Boundary terms in a cluster bound for the periodic Anderson model on the two-leg ladder with flux π at n = 2

Spin-½ electrons move on an infinite one-dimensional lattice with sites A and B in each cell. Each site i also has a second orbital, labelled i′. Each cell's bonds, with the far end's cell offset in brackets, are of two types:
  α: A–A(1), with t = 1; B–B(1), with t = −1
  β (rungs): A–B, with t = 1.5
Each site has three bonds.

  H = −Σ_bonds t T_ij + Σ_sites [U₂ d_i′ − v T_ii′],

with T_ij = Σ_σ (c†_iσ c_jσ + h.c.), n_i = n_i↑ + n_i↓ and d_i = n_i↑ n_i↓. Here U₂ = 4 and v = 1.5. There are n = 2 electrons per site, or 4 per cell, and e is the ground-state energy per site.

Take the cluster A0 B0 A1, with sites numbered 1 to 3 in that order. Sites are named by position, so B1 is site B of cell 1. Which equalities between the means of equivalent operators raise its lower bound on e most, once the weights of H's own terms are optimized?

Bounds are rounded outwards (lower ones down, upper ones up). Gaps and percentages come from the printed numbers.

Averaging a ground state over the lattice's symmetries keeps its energy and gives equivalent terms equal means. All sites are equivalent. Symmetries may change signs of c, so within a type a hopping on a bond of opposite t counts with a minus sign. So if a cluster operator h has the same total coefficient, for each type of term, as one cell of H − μ Σ (n_i + n_i′), then 2e − 4μ = ⟨h⟩, which is at least the lowest level λ of h over all sectors of particle number and Sᶻ. Each bound has its own best μ, and a cluster's means refer to a mixture of the lowest states of h with the right density. The cluster has the bonds α 13, β 12. Equal weights give
  h = −(T_11′ + T_22′ + T_33′) − 2 T_13 − 1.5 T_12 + (8/3)(d_1′ + d_2′ + d_3′) − μ[(2/3)(n_1 + n_1′ + n_2 + n_2′ + n_3 + n_3′)],
and e ≥ −3.6940 at μ ≈ 1.08. The largest sector has 400 states. Some of the means that should agree are (uncertified)
  T_11′ 0.975, T_22′ 1.521, T_33′ 1.230;
  n_1 1.088, n_2 1.267, n_3 1.193;
  n_1′ 0.880, n_2′ 0.743, n_3′ 0.829.
The optimized weights, at μ = 0.82, round to
  h = −2.75 T_11′ − 0.02 T_22′ − 0.23 T_33′ − 2 T_13 − 1.5 T_12 + 7.27 d_1′ + 0.05 d_2′ + 0.68 d_3′ − 1.34 n_1 − 0.02 n_2 − 0.28 n_3 − 1.42 n_1′ − 0.01 n_2′ − 0.21 n_3′.
With 0, 1, 2, … electrons the lowest levels are about 0.00, −4.87, −9.36, −9.82, −10.15, −10.203, −10.220, −10.199, −10.15, −9.66, −8.91, −5.44, 1.44. The proved minimum gives e ≥ [−10.2205 + 0.82 × 4]/2 ≥ −3.4703. A separate certificate, not shown, has less rounded coefficients, and its own minimum over all particle numbers gives −3.4701.

Upper bounds come from trial states. Uncorrelated sites, filled at random so as to minimize just the on-site terms, have energy about −2.4958. A Hartree–Fock state in a doubled cell (local spins up to 0.25 per orbital, hardly any net spin) gives e ≤ −2.9372. Matrix-product states of bond dimension 16, 40 and 100 give e ≤ −3.0202, −3.0822 and −3.0886. A gap is the distance from a lower bound to −3.0886, relative to the energy −2.4958 + 3.0886 = 0.5928 gained over the uncorrelated sites.

If operators F and G are equivalent in the lattice, a multiple of F − G may be added to h, and the best one forces ⟨F⟩ = ⟨G⟩. The sign changes can also make a mean vanish. Such operators are left out here, although forcing them to zero may gain more than any of these relations. We write S_i for the spin at i, X_ij = Σ_σ (c†_iσ c_jσ + h.c.) n_i,−σ, Y_ij = Σ_σ (c†_iσ c_jσ + h.c.)(n_i,−σ − n_j,−σ)², S_ij = ½ c†_i σ c_j + h.c. (σ being the Pauli matrices) and R_kij = c†_k↑ c†_k↓ (c_i↓ c_j↑ + c_j↓ c_i↑) + h.c. For the five types of operator whose means disagree most, among simple ones on up to three orbitals, imposing just the most violated relation gives
  n_2 T_2′3′ + n_3 T_2′3′, with mean 1.460: e ≥ −3.4484;
  −n_3′ T_2′3 − n_2′ T_23′, with mean 1.003: e ≥ −3.4287;
  −T_2′3 − T_23′, with mean 0.853: e ≥ −3.4402;
  −n_3 T_23′ − n_2 T_2′3, with mean 0.694: e ≥ −3.4619;
  −Y_2′3 − Y_23′, with mean 0.687: e ≥ −3.4403.
Each step below makes such trials and keeps the best, reoptimizing all coefficients. An arrow is a translation, and ~ another symmetry.
step | F | G | their sites | ⟨F⟩, ⟨G⟩ before | both after | lower bound | its rise as a share of the starting gap
1 | −n_3′ T_2′3 | n_2′ T_23′ | A1 B0 ~ B0 A1 | 0.436, −0.567 | 0.006 | −3.4287 | 11%
2 | −R_323′ | R_22′3 | A1 B0 ~ B0 A1 | 0.214, −0.239 | −0.0005 | −3.3943 | 9.0%
3 | S_2′·S_23 | −S_3′·S_23 | B0 A1 ~ A1 B0 | 0.181, −0.077 | 0.017 | −3.3878 | 1.7%
4 | −n_3′ T_23 | n_2′ T_23 | A1 B0 ~ B0 A1 | 0.112, −0.108 | 0.012 | −3.3813 | 1.7%
5 | −T_2′3 | T_23′ | B0 A1 ~ B0 A1 | 0.083, −0.008 | 0.031 | −3.3758 | 1.4%
6 | n_2 T_2′3′ | −n_3 T_2′3′ | B0 A1 ~ A1 B0 | 0.072, −0.072 | −0.012 | −3.3723 | 0.9%
7 | −X_32 | X_23 | A1 B0 ~ B0 A1 | 0.061, −0.092 | 0.009 | −3.3713 | 0.3%
8 | X_2′3′ | −X_3′2′ | B0 A1 ~ A1 B0 | 0.032, 0.006 | 0.018 | −3.3701 | 0.3%
9 | −R_32′3′ | R_22′3′ | A1 B0 ~ B0 A1 | 0.026, −0.015 | 0.011 | −3.3685 | 0.4%
10 | −S_3′·S_2′3 | S_2′·S_23′ | A1 B0 ~ B0 A1 | −0.001, −0.015 | −0.008 | −3.3680 | 0.1%
11 | S_2·S_2′3 | −S_3·S_23′ | B0 A1 ~ A1 B0 | 0.010, −0.003 | 0.002 | −3.3678 | 0.1%
12 | −R_3′2′3 | R_2′23′ | A1 B0 ~ B0 A1 | 0.006, −0.003 | 0.003 | −3.3675 | 0.1%

At step 5 the largest mismatch, 0.128 between −X_32 and X_23, would have gained 0.0007, against 0.0055 for the one kept.

Optimizing the weights of H's terms imposes 8 relations and gives −3.4701. Whole families (on any orbitals, primed or not), with P_ij = c†_i↑ c†_i↓ c_j↓ c_j↑ + h.c., add to that:
family | more relations | lower bound | share of that gap closed
+ n_k T_ij | 18 | −3.3842 | 23%
+ X_ij | 16 | −3.3955 | 20%
+ S_k·S_ij | 18 | −3.3959 | 19%
+ R_kij | 18 | −3.4071 | 17%
+ d_k T_ij | 18 | −3.4333 | 10%
+ Y_ij | 5 | −3.4383 | 8.3%
+ T_ij | 3 | −3.4393 | 8.1%
+ n_k S_i·S_j | 18 | −3.4395 | 8.0%
+ S_i·S_j | 5 | −3.4400 | 7.9%
+ d_k S_i·S_j | 18 | −3.4415 | 7.5%
+ n_i d_j | 16 | −3.4521 | 4.7%
+ n_i n_j | 5 | −3.4532 | 4.4%
+ n_k n_i n_j | 6 | −3.4544 | 4.1%
+ P_ij | 5 | −3.4612 | 2.3%
+ d_i | 2 | −3.4628 | 1.9%
+ d_i d_j | 5 | −3.4645 | 1.5%
+ the families on up to two orbitals together | 62 | −3.3706 | 26%
The first eight families' largest mismatches at the optimized weights are n_2 T_2′3′ 0.748 against −n_3 T_2′3′ −0.712; −X_32′ 0.291 against X_23′ −0.340; −S_3′·S_2′3 0.201 against S_2′·S_23′ −0.161; −R_323′ 0.172 against R_22′3 −0.150; d_2 T_2′3′ 0.262 against −d_3 T_2′3′ −0.254; −Y_2′3 0.306 against Y_23′ −0.381; −T_2′3 0.366 against T_23′ −0.487; n_2 S_1·S_1′ −0.240 against n_1 S_2·S_2′ −0.373.

Result: −3.3675 ≤ e ≤ −3.0886, a gap of 47%. The lower bound comes from step 12, by a separate certificate that is not shown. The best mean-field energy found, −2.9372, is too high by 0.1514 to 0.4303.